Quantum Max Cut on a graph with 12 vertices and 18 edges

On 12 qubits, hᵢⱼ = (1 − SWAPᵢⱼ)/2 projects on a singlet. Bound the top eigenvalue λ of Σ hᵢⱼ over the 18 edges 1–2, 1–3, 2–3, 2–4, 3–4, 3–5, 4–5, 5–6, 5–8, 6–7, 7–8, 7–10, 7–11, 9–10, 9–12, 10–11, 10–12, 11–12.

Bounds are rounded outwards (lower ones down, upper ones up). Percentages come from the printed bounds, and the share of λ that the matching achieves is rounded down.

Any state's score bounds λ from below. A maximum cut, {1,3,4,6,8,10,12} | {2,5,7,9,11}, misses 1–3, 3–4, 7–11, 10–12, and scores 14/2 as a product state. Singlets on the matching 1–3, 2–4, 5–8, 6–7, 9–12, 10–11 leave 1/4 on the other edges, and score 6 + 12/4 = 9.

From above, a star of d edges has Σh ≤ (d+1)/2, so the positive parts of 2⟨h⟩ − 1 form a fractional matching. Its dual, yᵢ + yⱼ ≥ 1 with y = 1/2 on every vertex, gives λ ≤ (18 + 6)/2 = 12.

Squares of Hermitian operators are nonnegative, and expand by h² = h and {hᵢⱼ, hᵢₖ} = (hᵢⱼ + hᵢₖ − hⱼₖ)/2. Images are under the 4 symmetries generated by (6 8) and (1 9)(2 12)(3 10)(4 11)(5 7).
  (4 − 3h₂,₄ − 2h₃,₄ − h₄,₅)² = 16 − 10.5h₂,₄ − 8h₃,₄ − 4.5h₄,₅ − 3h₂,₃ − 1.5h₂,₅ − h₃,₅, weight 27, 2 images
  (6 − 2h₃,₅ − h₄,₅ − 3(h₅,₆ + h₅,₈))² = 36 − 13h₃,₅ − 7h₄,₅ − 18(h₅,₆ + h₅,₈) − h₃,₄ − 3(h₃,₆ + h₃,₈) − 1.5(h₄,₆ + h₄,₈) − 4.5h₆,₈, weight 16, 2 images
  (3 − 2(h₁,₂ + h₁,₃ + h₂,₃))² = 9 − 6(h₁,₂ + h₁,₃ + h₂,₃), weight 48, 2 images
  (3 − 2(h₃,₄ + h₃,₅ + h₄,₅))² = 9 − 6(h₃,₄ + h₃,₅ + h₄,₅), weight 9, 2 images
The weighted sum is ≥ 0, with constant 2×27×16 + 2×16×36 + 2×48×9 + 2×9×9 = 3042. Dropping non-edges, each coefficient of −h should reach 288:
  1–2, 9–12: 48×6 = 288
  1–3, 9–10: 48×6 = 288
  2–3, 10–12: 27×3 + 48×6 = 369
  2–4, 11–12: 27×10.5 = 283.5, short by 4.5 each
  3–4, 10–11: 27×8 + 16×1 + 9×6 = 286, short by 2 each
  3–5, 7–10: 27×1 + 16×13 + 9×6 = 289
  4–5, 7–11: 27×4.5 + 16×7 + 9×6 = 287.5, short by 0.5 each
  5–6, 5–8, 6–7, 7–8: 16×18 = 288
Since h ≤ 1, λ ≤ (3042 + 14)/288 < 10.6112.

Diagonalization certifies 10.13430 ≤ λ ≤ 10.13431. Measured from the lower end, the stars are 18% off and these squares 4.7%. At level k of a hierarchy, a semidefinite program finds the best sum of squares of degree-k polynomials in Paulis or swaps:
  Pauli level 1 (31 moments): λ ≤ 13.2968, 31% off
  swap level 1 (591 moments, 0.2 s): λ ≤ 10.1756, 0.41% off
  Pauli level 2 (591 moments, 0.6 s): λ ≤ 10.1393, 0.049% off
  swap level 1 plus products of two edges (1948 moments, 6 s): λ ≤ 10.13431, <0.001% off

Uncertified ⟨h⟩ at swap level 1 (in brackets, the top eigenstate), for one edge of each symmetry class: 0.61 (0.63) on 1–2, 0.82 (0.82) on 1–3, 0.06 (0.04) on 2–3, 0.83 (0.83) on 2–4, 0.59 (0.63) on 3–4, 0.38 (0.35) on 3–5, 0.35 (0.32) on 4–5, 0.72 (0.73) on 5–6. The relaxation puts 4.024 on the 10 pairs within {1…5}, where a total spin ≥ 1/2 allows (5 − 1)(5 + 3)/8 = 4. That constraint with its symmetry images gives 10.1637, closing 29% of the gap.

Total spin 6 scores 0. For each lower total spin S, the top eigenvalue, and its bound from swap level 1 with ⟨hS²⟩ = S(S+1)⟨h⟩ imposed:
  S = 5, irrep [11,1], dimension 12 − 1 = 11: x/2 ≈ 2.932, where x⁴ − 14x³ + 66x² − 118x + 63 = 0; bound 2.974
  S = 4, irrep [10,2], dimension 66 − 12 = 54: 5.540; bound 5.694
  S = 3, irrep [9,3], dimension 220 − 66 = 154: 7.324; bound 7.683
  S = 2, irrep [8,4], dimension 495 − 220 = 275: 8.920; bound 9.091
  S = 1, irrep [7,5], dimension 792 − 495 = 297: 9.539; bound 9.888
  S = 0, irrep [6,6], dimension 924 − 792 = 132: 10.134; bound 10.159
Only S = 0 has a bound reaching λ.

By the printed squares alone, the matching achieves 9/10.6112 ≥ 84.8% of λ.